Temple and Lehmann bounds for the Cornell potential for bottomonium in the d wave

In the continuum in three dimensions, H = −0.2∇² + V(r), in GeV and GeV⁻¹, for two quarks of mass 5, with V(r) = −0.6/r + 0.2r. Bound the lowest level E with ℓ = 2, using N-term polynomials in r times r³ e^(−1.5r) or in r² times r³ e^(−0.25r²) as reduced radial functions. Errors are relative to the kinetic energy.

Bounds are rounded outwards (lower ones down, upper ones up), and Temple's parameter ρ is rounded down. Errors and the gap come from the printed numbers.

Temple's bound, E ≥ ⟨H⟩ − σ²/(ρ − ⟨H⟩) with σ² = ⟨H²⟩ − ⟨H⟩², follows from (H − E)(H − ρ) ≥ 0. It needs a ρ above ⟨H⟩ and no higher than the rest of this sector's spectrum. Interval arithmetic shows V + 1.2/r² ≥ 1.4876 + 0.032372928/sinh²(0.21r) − 1.5113952 sech²(0.21r). That Pöschl–Teller potential, a constant plus 0.2[α²s(s − 1)/sinh²(αr) − α²b(b + 1) sech²(αr)] with α = 0.21, s = 2.48 and b = 12.6, adds 0.2[−α²(b − s − 2n)²] to that constant for n nodes. It therefore has its second level at 1.4876 + 0.2[−(0.21·8.12)²] ≈ 0.9061, so take ρ = 0.9. For reference, node counting gives 0.59792554 < E < 0.59792555, with a kinetic energy near 0.381. The tables give the N-term Ritz upper bound, that state's variance and Temple bound, and Lehmann's lower bound. Brackets give errors from the middle of the node count's interval.

For u = r³ e^(−1.5r), Hu/u = 1.2/r − 0.45 + 0.2r. ⟨1/r⟩ = 1/2 = 0.5 and ⟨r⟩ = 7/3 ≈ 2.333333, so ⟨H⟩ ≈ 0.616667. The square is 1.44/r² − 1.08/r + 0.6825 − 0.18r + 0.04r², so ⟨H²⟩ ≈ 0.43200 − 0.54000 + 0.68250 − 0.42000 + 0.24889 ≈ 0.40339 and σ² ≈ 0.02311. Temple subtracts 0.02311/0.2833 ≈ 0.08157.
With u normalized and ru added, the matrices of 1, H and H² are S ≈ [[1, 2.33333], [2.33333, 6.22222]], H ≈ [[0.616667, 1.39444], [1.39444, 3.93333]] and G ≈ [[0.403389, 0.827167], [0.827167, 2.56089]]. From the unrounded entries, Ritz's equation is λ² − 1.62381λ + 0.618532 ≈ 0. Lehmann's bound, the best Temple bound in the span, is the root below ρ of det(G − ρH − λ(H − ρS)), here λ² − 2.87732λ + 1.35217 ≈ 0.
N | Ritz | its σ² | its Temple bound | Lehmann
1 | 0.617 (5.0%) | 0.0231 | 0.535 (17%) | 0.535 (17%)
2 | 0.6103 (3.2%) | 0.01053 | 0.573 (6.5%) | 0.5915 (1.7%)
3 | 0.59858 (0.17%) | 0.001017 | 0.5952 (0.72%) | 0.5962 (0.45%)
4 | 0.59849 (0.15%) | 0.00137 | 0.5939 (1.1%) | 0.5968 (0.30%)
6 | 0.5979337 (0.0021%) | 0.0000392 | 0.59780 (0.033%) | 0.597864 (0.016%)
8 | 0.5979270 (0.00038%) | 3.46×10⁻⁶ | 0.597915 (0.0028%) | 0.5979192 (0.0017%)
At N = 8 (80 ms), the Ritz state's innermost 1% of probability carries 35% of σ², and its outermost 1% carries 44%. The node count's ρ = 0.916 would take Lehmann's bound to 0.5979237 (0.00048%).

For u = r³ e^(−0.25r²), Hu/u = −0.6/r + 0.7 + 0.2r − 0.05r². ⟨1/r⟩ = 8√2/(15√π) ≈ 0.425538, ⟨r⟩ = 3.2√2/√π ≈ 2.55323 and ⟨r²⟩ = 7, so ⟨H⟩ ≈ 0.605323. The square is 0.36/r² − 0.84/r + 0.25 + 0.34r − 0.03r² − 0.02r³ + 0.0025r⁴, so ⟨H²⟩ ≈ 0.072000 − 0.357452 + 0.250000 + 0.868098 − 0.210000 − 0.408517 + 0.157500 ≈ 0.371629 and σ² ≈ 0.005213. Temple subtracts 0.005213/0.2947 ≈ 0.01769.
Adding r²u gives S ≈ [[1, 7], [7, 63]], H ≈ [[0.605323, 4.30323], [4.30323, 43.6462]] and G ≈ [[0.371629, 2.69379], [2.69379, 31.8495]]. From the unrounded entries, Ritz's equation is λ² − 1.53831λ + 0.564446 ≈ 0. Lehmann's is λ² − 1.83981λ + 0.736055 ≈ 0.
N | Ritz | its σ² | its Temple bound | Lehmann
1 | 0.6054 (2.0%) | 0.00521 | 0.587 (2.9%) | 0.587 (2.9%)
2 | 0.6044 (1.7%) | 0.00518 | 0.586 (3.1%) | 0.5879 (2.6%)
3 | 0.59961 (0.44%) | 0.00235 | 0.5917 (1.6%) | 0.5948 (0.82%)
4 | 0.59891 (0.26%) | 0.00173 | 0.5931 (1.3%) | 0.5948 (0.82%)
6 | 0.59823 (0.080%) | 0.000818 | 0.5955 (0.64%) | 0.5961 (0.48%)
8 | 0.59805 (0.033%) | 0.000459 | 0.5965 (0.37%) | 0.5967 (0.32%)
At N = 8 (80 ms), the Ritz state's innermost 1% of probability carries 66% of σ², and its outermost 1% carries 6%.

With ρ = 0.9, the tables give at best 0.5979192 ≤ E ≤ 0.5979270, a gap of 0.0020%.